Rydberg blockade on a 14-site fragment of the face-centred cubic lattice, at detuning Δ = 1

Among 14 atoms, the blockaded pairs are the path 1–2–…–14, 1–3, 1–4, 2–4, 3–5, 3–6, 4–6, 5–7, 5–8, 6–8, 7–9, 7–10, 8–10, 9–11, 9–12, 10–12, 11–13, 11–14, 12–14. No such pair may be doubly excited. In units of half the Rabi frequency, H = −Σ σˣᵢ − Δk on the allowed configurations, where k counts excited atoms and Δ = 1. Bound the lowest energy E₀.

Bounds, including those on Hψ/ψ, ⟨k⟩ and the cliques' levels, are rounded outwards (lower ones down, upper ones up). Widths come from the printed bounds.

Keeping the blockade only inside the cliques {1,2,3,4}, {5,6}, {7,8,9,10}, {11,12,13,14} enlarges the space, which can only lower the energy. Each clique is then a superatom whose drive grows as √size, with lowest level −(1 + √(1 + 4×4))/2 > −2.562 and −(1 + √(1 + 4×2))/2 = −2, so E₀ ≥ −3×2.562 − 2 = −9.686.

Off-diagonal elements are ≤ 0, so E₀ ≥ min Hψ/ψ for any ψ > 0 (Barta). The N(k) configurations with k excitations leave at most F(k) atoms free to be excited. Take ψ = 0.7ᵏ. Then Hψ/ψ (last column) is lowest for an excited set that leaves the most free:
k | N | such a set | its free atoms | F | −k/0.7 − k − 0.7F ≥
0 | 1 | {} | {1…14} | 14 | −9.8
1 | 14 | {1} | {5…14} | 10 | −9.43
2 | 60 | {1,5} | {9…14} | 6 | −9.06
3 | 80 | {1,5,9} | {13,14} | 2 | −8.69
4 | 16 | {1,5,9,13} | {} | 0 | −9.72
So this ψ gives E₀ ≥ −9.80. From above, ψ = 0.65ᵏ weights the rows by N×0.4225ᵏ ≈ 1, 5.92, 10.7, 6.03, 0.510. The unrounded weights give ⟨k⟩ ≥ 1.964, so E₀ ≤ −(1 + 2/0.65)⟨k⟩ ≤ −8.00.

Now let ψ be any function of k. Barta gives E₀ ≥ −9.08 if every ratio r(k) = ψ(k+1)/ψ(k) has F(k)r(k) ≤ 9.08 − k − k/r(k−1). Rounding each down:
  r(0) = 9.08/14 → 0.648
  r(1) = (9.08 − 1 − 1/0.648)/10 → 0.653
  r(2) = (9.08 − 2 − 2/0.653)/6 → 0.669
  r(3) = (9.08 − 3 − 3/0.669)/2 → 0.797
and finally 9.08 − 4 − 4/0.797 ≈ 0.061 ≥ 0. This is a tridiagonal eigenproblem with squared off-diagonals (k+1)F(k) = 14, 20, 18, 8. Rayleigh's upper bound replaces F(k) by its mean (k+1)N(k+1)/N(k), giving 14, 2²×60/14 ≈ 17.1, 3²×80/60 ≈ 12.0, 4²×16/80 ≈ 3.20.

Or each excited atom brings its own factor:
atoms | neighbours | factor | true occupation ≈
1, 2, 13, 14 | 1: {2,3,4} | 0.78 | 0.29
3, 4, 11, 12 | 3: {1,2,4,5,6} | 0.49 | 0.03
5, 6, 9, 10 | 5: {3,4,6,7,8} | 0.78 | 0.24
7, 8 | 7: {5,6,8,9,10} | 0.49 | 0.04
Of the 171 configurations, none is worse than the first of these three:
  none excited, all free: −8×0.78 − 6×0.49 ≥ −9.180
  {1,5,9,13} excited, none free: −4 − 4/0.78 ≥ −9.129
  {3,7,11} excited, none free: −3 − 3/0.49 ≥ −9.123
So E₀ ≥ −9.180, against −9.80 with one factor.

Barta's and Rayleigh's bounds, each optimized separately, with parameters counted after symmetry and widths relative to the 4.3298 that driving provably gains below −4:
  ψ(k), from the two tridiagonal eigenvalues (4 parameters): [−9.0706, −8.0479], 24%
  a factor per excited atom (4 parameters): [−9.1465, −8.3023], 19%
  × a function of k (7 parameters): [−8.7557, −8.3111], 10%
  × a factor per free atom (10 parameters): [−8.3925, −8.3276], 1.5%
  eigenvector (all 171 configurations): [−8.3299, −8.3298]

Eigenvectors also give E₀ ≥ −7.7759 at Δ = 0.75 and −8.9345 at 1.25. By concavity in Δ, the ground state's ⟨k⟩ lies between 4(8.3298 − 7.7759) = 2.2156 and 4(8.9345 − 8.3298) = 2.4188.